Three charges in a plane, antisymmetric: a lower bound from the local energy, built term by term

Particles 1, 2 and 3 move in the xy plane with masses 1, 1 and 1 and charges −1, −1 and 4, and their centre of mass is at rest. The distances of 1 and 2 from 3 are a and b, and from each other u. Throughout, ∇² stands for Σ∇ᵢ²/mᵢ and ∇f·∇g for Σ∇ᵢf·∇ᵢg/mᵢ, summed over the moving particles. E is the lowest level with orbital angular momentum 0 whose spatial wave function is antisymmetric in 1 and 2 and even under y → −y. In units with ħ = 1, in which the Coulomb energy of unit charges at unit distance is 1,
  H = −∇²/2 + V, with V = −4/a − 4/b + 1/u.
A large variational calculation gives E ≈ −17.2015 (computed), and the continuum for this symmetry starts at −16. The task is to prove a lower bound without a basis set.

Use Hylleraas's coordinates s = a + b, t = a − b and u. Let p = ab, and let c = (a² + b² − u²)/(2ab) be the cosine of the angle at 3. So V = 1/u − 4s/p, and the configurations are |t| ≤ u ≤ s. The lowest state is unique and has no nodes beyond those that its symmetry forces, so it is χ times a function of s, t and u that is even in t, where χ = st. As ∇²χ = 0, ∇²(χf) = χΔf, where Δf = ∇²f + 2∇χ·∇f/χ. Then
  |∇s|² = 4 + 2c, |∇t|² = 4 − 2c, |∇u|² = 2, ∇s·∇t = 0, ∇s·∇u = s(1 − c)/u, ∇t·∇u = t(1 + c)/u, Δs = 8/s + 2s/p + 4c/s, Δt = 8/t − 2t/p − 4c/t, Δu = 6/u.

The local energy of φ = χ exp(−S) is
  W = Hφ/φ = V + ΔS/2 − |∇S|²/2.
For any state ψ of this form, integration by parts gives ⟨ψ|H − W|ψ⟩ = ∫|∇ψ − ψ∇φ/φ|²/2 ≥ 0, so E ≥ inf W (Barta's inequality). Here S must be finite inside the region. It may have cusps, but no kink across a surface, which would add a delta function to W. W is concave in the coefficients of S, so optimizing them is a convex problem with one constraint for each configuration, and only a few constraints are active. Adding a multiple of f to S changes W at the rate Δf/2 − ∇S·∇f. It can raise the best bound by at most its coefficient times the sum of these rates, weighted by the active constraints' Lagrange multipliers. Limits are for ε → 0⁺. Where W diverges, the constraint is that its leading coefficient is not negative, and the rates are those of that coefficient. The rates use the printed coefficients. Multipliers and optimized values are only computed. The multipliers add up to 1, apart from those where W diverges, and negligible ones are left out. “Proved” means that W ≥ the bound, with its denominators cleared, was verified rigorously for all configurations by Bernstein subdivision. Proved bounds are rounded down, and the gaps and their percentages come from the bounds and E as printed.

Start with S = αs + βu, for which
  W = 4α/s + (3β + 1)/u − 2α² − β² − αβs(1 − c)/u + (α − 4)s/p + 2αc/s − α²c.
With β = 0 and α = 4, E ≥ −48 is proved, which leaves a gap of 31 to the computed E.
At the optimum, the active constraints are:
  (1) s = 2/ε, t = 1/ε, u = 1/ε (both far away, in line on the same side of 3): W → −3α² − β², multiplier 1
  (2) s = 1 + ε, t = 1, u = 1 (particle 2 at 3, in line on the same side of 3): εW → 2α − 8, multiplier 12

Each new term comes from a scan of simple ones, with constants sized from the variational wave function. Every candidate in turn is added, with all the coefficients roughly optimized, and one is picked by how much of the gap it closes, with a penalty for a long Δf. The other candidates shown are sampled afterwards, favouring those that gain, but leaving out any that beat it or nearly tie. Pairs of the candidates shown are tried too, though some may be skipped. A pair is kept only if it looks clearly better than those tried that include the term picked and have no tiny coefficient. The search also tries dropping a term that it added earlier, or changing any constant in it. These tries are reported only when they are adopted.

Round 1. About 100 candidates are tried for a term γf, including these:
  f = t²/s, Δf = 12(2 − c)/s − 6t²/(sp).
  f = u/(1 + s)², Δf = 6/(u(1 + s)²) + 4s(c − 1)/(u(1 + s)³) − 8u(2 + c)/(s(1 + s)³) − 4su/(p(1 + s)³) + 12u(2 + c)/(1 + s)⁴.
  f = t⁴/s³, Δf = 40t²(2 − c)/s³ + 12t⁴(2 + c)/s⁵ − 14t⁴/(s³p).
  f = ln(30 + s² + t²), Δf = 8(240 + 5s² + 5t² + 2u²)/(30 + s² + t²)².
  f = ln(1 + a) + ln(1 + b), Δf = 2/(a(1 + a)) + 2(2 + c)/(s(1 + a)) + 2(2 − c)/(t(1 + a)) − 2/(1 + a)² + 2/(b(1 + b)) + 2(2 + c)/(s(1 + b)) + 2(c − 2)/(t(1 + b)) − 2/(1 + b)².
With all the coefficients optimized again:
  f | rates at (1), (2) | weighted sum | best γ | bound
  t²/s | 6, −6 | −66 | −0.44 | −31
  u/(1 + s)² | 0, −0.5 | −6 | no gain (meaning under about 1% of what is left to gain)
  t⁴/s³ | 4.5, −14 | −160 | −0.13 | −39
  ln(30 + s² + t²) | 0, 0 | 0 | no gain
  ln(1 + a) + ln(1 + b) | 0, 2 | 24 | 4.2 | −21
Keep ln(1 + a) + ln(1 + b), so that S = αs + βu + γ(ln(1 + a) + ln(1 + b)).
With γ = 4.2, β = 0.5 and α = 0.2, E ≥ −21.2 is proved, which leaves a gap of 4.0.
At the optimum, the active constraints are:
  (1) s = 2.5, t = 2.3, u = 2.3 (in line on the same side of 3): multiplier 0.63
  (2) s = 1/ε + 0.19, t = 1/ε, u = 1/ε + 0.19 (particle 1 far away, in line on opposite sides of 3): multiplier 0.37
Constraint (2) lies on s = 1/ε + ℓ, t = 1/ε, u = 1/ε + ℓ for some ℓ, where
  W → 2(α − 4)/ℓ + 2γ/(ℓ(1 + 0.5ℓ)) − (3γ² + 4γ)/(4(1 + 0.5ℓ)²) − (α + β + 0.5γ/(1 + 0.5ℓ))².

Round 2. About 100 candidates are tried for a term δf, including these:
  f = t²/(5 + u²), Δf = 12(2 − c)/(5 + u²) − 4t²/(p(5 + u²)) − 8t²(3 + c)/(5 + u²)² + 16t²u²/(5 + u²)³.
  f = ln(2 + s²), Δf = 12(2 + c)/(2 + s²) + 4s²/(p(2 + s²)) − 8s²(2 + c)/(2 + s²)².
  f = s², Δf = 24 + 4s²/p + 12c. It makes ε²W → −12δ² at s = 1/ε + 1, t = 0, u = 1, so δ = 0.
  f = ln(0.3 + a) + ln(0.3 + b), Δf = 2/(a(0.3 + a)) + 2(2 + c)/(s(0.3 + a)) + 2(2 − c)/(t(0.3 + a)) − 2/(0.3 + a)² + 2/(b(0.3 + b)) + 2(2 + c)/(s(0.3 + b)) + 2(c − 2)/(t(0.3 + b)) − 2/(0.3 + b)².
  f = t², Δf = 24 − 4t²/p − 12c. It makes ε²W → −4δ² at s = 2/ε, t = 1/ε, u = 1/ε, so δ = 0.
  f = st²/(10 + s² + t²).
With all the coefficients optimized again:
  f | rates at (1), (2) | weighted sum | best δ | bound
  t²/(5 + u²) | −4.0, 0 | −2.5 | −0.55 | −20.3
  ln(2 + s²) | −2.5, 0 | −1.6 | −0.70 | −20.6
  ln(0.3 + a) + ln(0.3 + b) | −3.9, −0.95 | −2.8 | −0.56 | −19.9
  st²/(10 + s² + t²) | −3.5, 0.49 | −2.0 | −1.4 | −19.2
Keep st²/(10 + s² + t²), so that S = αs + βu + γ(ln(1 + a) + ln(1 + b)) + δst²/(10 + s² + t²).
With δ = −1.4, γ = 3, β = 0.33 and α = 1, E ≥ −19.25 is proved, which leaves a gap of 2.0.
At the optimum, the active constraints are:
  (1) s = 1.85, t = 1.59, u = 1.67 (65° apart as seen from 3): multiplier 0.62
  (2) s = 1/ε + 0.34, t = 1/ε, u = 1/ε + 0.34 (particle 1 far away, in line on opposite sides of 3): multiplier 0.23
  (3) s = 11.65, t = 11.3, u = 11.3 (in line on the same side of 3): multiplier 0.15
  (4) s = ε + ε², t = ε, u = ε (both at 3, in line on the same side of 3): ε²W → 2α + 2γ − 8, multiplier 1.2

Round 3. About 100 candidates are tried for a term ηf, including these:
  f = u²/(5 + u), Δf = 16/(5 + u) − 14u/(5 + u)² + 4u²/(5 + u)³.
  f = ln(5 + s + u), Δf = 4(2 + c)/(s(5 + s + u)) + 6/(u(5 + s + u)) + 2s/(p(5 + s + u)) − 2(3 + c)/(5 + s + u)² + 2s(c − 1)/(u(5 + s + u)²).
  f = t²/(2 + u), Δf = 12(2 − c)/(2 + u) − 4t²/(p(2 + u)) − 2t²(5 + 2c)/(u(2 + u)²) + 4t²/(2 + u)³.
  f = t²/(5 + s + u), Δf = 12(2 − c)/(5 + s + u) − 4t²/(p(5 + s + u)) − 4t²(2 + c)/(s(5 + s + u)²) − 2t²(5 + 2c)/(u(5 + s + u)²) − 2st²/(p(5 + s + u)²) + 4st²(1 − c)/(u(5 + s + u)³) + 4t²(3 + c)/(5 + s + u)³.
With all the coefficients optimized again:
  f | rates at (1), (2), (3), (4) | weighted sum | best η | bound
  u²/(5 + u) | 0.60, −5.2, 3.1, 0 | −0.36 | no gain
  ln(5 + s + u) | −0.25, 0, −0.17, 0.4 | 0.30 | 4.9 | −18.59
  t²/(2 + u) | −1.0, 17, −6.4, 0 | 2.3 | 0.044 | −19.14
  t²/(5 + s + u) | −0.24, 7.2, −1.1, 0 | 1.3 | 0.38 | −19.04
Keep ln(5 + s + u), so that S = αs + βu + γ(ln(1 + a) + ln(1 + b)) + δst²/(10 + s² + t²) + η ln(5 + s + u).
With η = 5, δ = −2.3, γ = 2.1, β = −0.33 and α = 1.02, E ≥ −18.64 is proved, which leaves a gap of 1.4.
At the optimum, the active constraints are:
  (1) s = 1.74, t = 1.46, u = 1.67 (118° apart as seen from 3): multiplier 0.62
  (2) s = 1/ε + 0.26, t = 1/ε, u = 1/ε (particle 1 far away, in line on the same side of 3): multiplier 0.36
  (3) s = 1.8, t = 0, u = 0.9 (60° apart as seen from 3): multiplier 0.02
  (4) s = 0.6 + ε, t = 0.6, u = 0.6 (particle 2 at 3, in line on the same side of 3): εW → 2α + 2γ − 9δ/134 + 10η/31 − 8, multiplier 0.65
Constraint (2) lies on s = 1/ε + ℓ, t = 1/ε, u = 1/ε for some ℓ, where
  W → (2α − δ − 8)/ℓ + 2γ/(ℓ(1 + 0.5ℓ)) − γ/(1 + 0.5ℓ)² − 3(α + 0.5γ/(1 + 0.5ℓ))² − (β + 0.5δ − 0.5γ/(1 + 0.5ℓ))².

Round 4. About 90 candidates are tried for a term ζf, including these:
  f = t²/(5 + s)³, Δf = 12(2 − c)/(5 + s)³ − 4t²/(p(5 + s)³) − 12t²(2 + c)/(s(5 + s)⁴) − 6st²/(p(5 + s)⁴) + 24t²(2 + c)/(5 + s)⁵.
  f = u²/(5 + s²), Δf = 16/(5 + s²) + 8s²(c − 1)/(5 + s²)² − 12u²(2 + c)/(5 + s²)² − 4s²u²/(p(5 + s²)²) + 16s²u²(2 + c)/(5 + s²)³.
  f = t⁴/(2 + s)⁴, Δf = 40t²(2 − c)/(2 + s)⁴ − 8t⁴/(p(2 + s)⁴) − 16t⁴(2 + c)/(s(2 + s)⁵) − 8st⁴/(p(2 + s)⁵) + 40t⁴(2 + c)/(2 + s)⁶.
  f = u²/(1 + s)², Δf = 16/(1 + s)² + 8s(c − 1)/(1 + s)³ − 8u²(2 + c)/(s(1 + s)³) − 4su²/(p(1 + s)³) + 12u²(2 + c)/(1 + s)⁴.
With all the coefficients optimized again:
  f | rates at (1), (2), (3), (4) | weighted sum | best ζ | bound
  t²/(5 + s)³ | 0.041, 0, 0.029, −0.016 | 0.016 | 8.2 | −18.53
  u²/(5 + s²) | −1.1, 0, 0.56, −0.030 | −0.69 | −0.051 | −18.58
  t⁴/(2 + s)⁴ | 0.52, 0, 0, −0.047 | 0.29 | 1.6 | −18.30
  u²/(1 + s)² | −1.0, 0, 0.95, −0.35 | −0.83 | no gain
Keep t⁴/(2 + s)⁴, so that S = αs + βu + γ(ln(1 + a) + ln(1 + b)) + δst²/(10 + s² + t²) + η ln(5 + s + u) + ζt⁴/(2 + s)⁴.
With ζ = 1.6, η = 4, δ = −2.3, γ = 2.4, β = −0.2 and α = 0.96, E ≥ −18.34 is proved, which leaves a gap of 1.1.

So far, S = 0.96s − 0.2u + 2.4(ln(1 + a) + ln(1 + b)) − 2.3st²/(10 + s² + t²) + 4 ln(5 + s + u) + 1.6t⁴/(2 + s)⁴
gives E ≥ −18.34. The gap is 3.7% of the first one, and 95% of the binding energy. Optimized, all the terms give −18.30, and leaving out one that was added earlier would give:
  without ln(1 + a) + ln(1 + b): −29.7
  without st²/(10 + s² + t²): −20.9
  without ln(5 + s + u): −19.13

The search went further. Those steps are left out, as each gained little or was not proved, but they did lead to a better bound. The best one proved is E ≥ −18.17, which leaves a gap of 0.97, and comes from
  S = 1.17s + 0.05u + 2.54(ln(1 + a) + ln(1 + b)) − 2.36st²/(10 + s² + t²) + 1.6 ln(5 + s + u) + 1.8t⁴/(2 + s)⁴ + 0.06t⁴/(2 + s)³.